Casimir bounds for a Heisenberg magnet on a graph of eight sites and eight bonds

Site i has spin sᵢ and spin vector Sᵢ (ħ = 1). Enclose the lowest eigenvalue E₀ of
  (a) H = S₁·S₂ + 3S₂·S₃ + S₂·S₄ + 3S₃·S₅ + 3S₄·S₆ + S₅·S₇ + 3S₆·S₇ + S₇·S₈, with all spins 3/2
  (b) H = S₁·S₂ + 2S₂·S₃ + 2S₂·S₄ + 2S₃·S₅ + 2S₄·S₆ + S₅·S₇ + S₆·S₇ + 2S₇·S₈, with spin 1/2 on sites 1, 2, 7 and 8; 5/2 on sites 3, 4, 5 and 6
  (c) H = S₁·S₂ + S₂·S₃ + S₂·S₄ + S₃·S₅ + S₄·S₆ + S₅·S₇ + S₆·S₇ + S₇·S₈, with all spins 1/2

Bounds are rounded outwards (lower ones down, upper ones up). Percentages come from the rounded numbers as printed.

(a) Giving each term its own lowest eigenvalue, E₀ ≥ −60. Larger blocks can do better, and the addition of angular momenta solves some of them.

If the spins of two groups of sites add up to p ≥ q, the scalar product of their spin vectors is at least −q(p + 1). Allowing stars (a site with some of its neighbours), write H as the sum of the left sides in
  S₃·S₅ ≥ −(3/2)·(5/2) = −15/4
  S₄·S₆ ≥ −15/4
  S₂·(S₁ + S₃ + S₄) ≥ −(3/2)·(11/2) = −33/4
  2S₃·(S₂ + S₅) ≥ −2·(3/2)·4 = −12
  2S₆·(S₄ + S₇) ≥ −12
  S₇·(S₅ + S₆ + S₈) ≥ −33/4
The shared terms add up: 1 + 2 = 3 for S₃·S₅, S₄·S₆, S₂·S₃; 2 + 1 = 3 for S₆·S₇. So E₀ ≥ −48.

For an upper bound, take the state with
  S₃ and S₂ + S₅ (spin 3) coupled to spin 3/2 up, with scalar product −6 and ⟨S₂ᶻ⟩ = ⟨S₅ᶻ⟩ = 6/5, ⟨S₃ᶻ⟩ = −9/10
  S₆ and S₄ + S₇ (spin 3) coupled to spin 3/2 down, with scalar product −6 and ⟨S₄ᶻ⟩ = ⟨S₇ᶻ⟩ = −6/5, ⟨S₆ᶻ⟩ = 9/10
  S₁ᶻ = −3/2, S₈ᶻ = 3/2
In a group of sites at its largest spin p, Sᵢ acts as sᵢ/p times the group's spin, and an inner bond gives sᵢsⱼ. The moments follow from a rule: if spins p and q are coupled to total spin S with Sᶻ = S, the first has the mean z component [S(S+1) + p(p+1) − q(q+1)]/(2S + 2). A bond between separate factors of the state gives ⟨Sᵢᶻ⟩⟨Sⱼᶻ⟩. This gives ⟨H⟩ = (−3/2)·(6/5) + 3·(−3) + (6/5)·(−6/5) + 3·(−3) + 3·(−3) + (6/5)·(−6/5) + 3·(−3) + (−6/5)·(3/2) = −42.48.

Hence −48 ≤ E₀ ≤ −42.48, a gap of 13% of the trial energy's depth below the spectrum's mean (at 0).

(b) Term by term, E₀ ≥ −191/4.

Allowing stars, write H as the sum of the left sides in
  S₃·S₅ ≥ −(5/2)·(7/2) = −35/4
  S₄·S₆ ≥ −35/4
  S₇·S₈ ≥ −(1/2)·(3/2) = −3/4
  S₂·(S₁ + S₃ + S₄) ≥ −(1/2)·(13/2) = −13/4
  S₃·(S₂ + S₅) ≥ −(5/2)·4 = −10
  S₄·(S₂ + S₆) ≥ −10
  S₇·(S₅ + S₆ + S₈) ≥ −13/4
Here 1 + 1 = 2 for S₃·S₅, S₄·S₆, S₇·S₈, S₂·S₃, S₂·S₄. So E₀ ≥ −179/4 = −44.75.

For an upper bound, take the state with
  S₂ + S₆ (spin 3) and S₄ coupled to spin 1/2 up, with scalar product −10 and ⟨S₂ᶻ⟩ = 2/9, ⟨S₄ᶻ⟩ = −5/6, ⟨S₆ᶻ⟩ = 10/9
  S₅ and S₃ + S₇ (spin 3) coupled to spin 1/2 down, with scalar product −10 and ⟨S₃ᶻ⟩ = −10/9, ⟨S₅ᶻ⟩ = 5/6, ⟨S₇ᶻ⟩ = −2/9
  S₁ᶻ = −1/2, S₈ᶻ = 1/2
This gives ⟨H⟩ = (−1/2)·(2/9) + 2·(2/9)·(−10/9) + 2·(−5/3) + 2·(−25/3) + 2·(−25/3) − 5/3 + (10/9)·(−2/9) + 2·(−2/9)·(1/2) = −1064/27 ≤ −39.4074.

Hence −44.75 ≤ E₀ ≤ −39.4074, a gap of 14% of the trial energy's depth below the spectrum's mean (at 0). Numerically (uncertified) E₀ ≈ −42.4383, so the upper bound has 57% of the slack.

(c) Term by term, E₀ ≥ −6.

Allowing stars, write H as the sum of the left sides in
  S₃·S₅ ≥ −3/4
  S₄·S₆ ≥ −3/4
  S₂·(S₁ + S₃ + S₄) ≥ −(1/2)·(5/2) = −5/4
  S₇·(S₅ + S₆ + S₈) ≥ −5/4
So E₀ ≥ −4.

For an upper bound, take 4a + 2b + 2c − d, where a = (1,2)(3,5)(4,6)(7,8), b = (1,8)(2,3)(4,6)(5,7), c = (1,8)(2,4)(3,5)(6,7), d = (1,3)(2,7)(4,6)(5,8) are products of singlets (↑↓ − ↓↑)/√2. Between two of them, Sᵢ·Sⱼ is −3/4 or 3/4 times the overlap if their bonds link i to j in an odd or even number of steps, and otherwise 0. So
  ⟨a|H|a⟩ = (3/4)(−1 − 1 − 1 − 1) = −3
  ⟨a|b⟩ = 1/4, ⟨a|H|b⟩ = (3/16)(−1 − 1 − 1 − 1 − 1 − 1) = −9/8
  ⟨a|c⟩ = 1/4, ⟨a|H|c⟩ = (3/16)(−1 − 1 − 1 − 1 − 1 − 1) = −9/8
  ⟨a|d⟩ = 1/4, ⟨a|H|d⟩ = (3/16)(−1 + 1 − 1 − 1 + 1 − 1) = −3/8
  ⟨b|H|b⟩ = (3/4)(−1 − 1 − 1) = −9/4
  ⟨b|c⟩ = 1/4, ⟨b|H|c⟩ = (3/16)(−1 − 1 − 1 − 1 − 1 − 1) = −9/8
  ⟨b|d⟩ = 1/4, ⟨b|H|d⟩ = (3/16)(1 − 1 − 1 − 1 − 1 + 1) = −3/8
  ⟨c|H|c⟩ = (3/4)(−1 − 1 − 1) = −9/4
  ⟨c|d⟩ = 1/4, ⟨c|H|d⟩ = (3/16)(−1 − 1 − 1 − 1) = −3/4
  ⟨d|H|d⟩ = (3/4)(−1) = −3/4
and ⟨H⟩ = [16·(−3) + 16·(−9/8) + 16·(−9/8) − 8·(−3/8) + 4·(−9/4) + 8·(−9/8) − 4·(−3/8) + 4·(−9/4) − 4·(−3/4) − 3/4]/[16 + 16·(1/4) + 16·(1/4) − 8·(1/4) + 4 + 8·(1/4) − 4·(1/4) + 4 − 4·(1/4) + 1] = −417/124 ≤ −3.3629.

Hence −4 ≤ E₀ ≤ −3.3629, a gap of 19% of the trial energy's depth below the spectrum's mean (at 0). Numerically E₀ ≈ −3.5017, so the lower bound has 78% of the slack.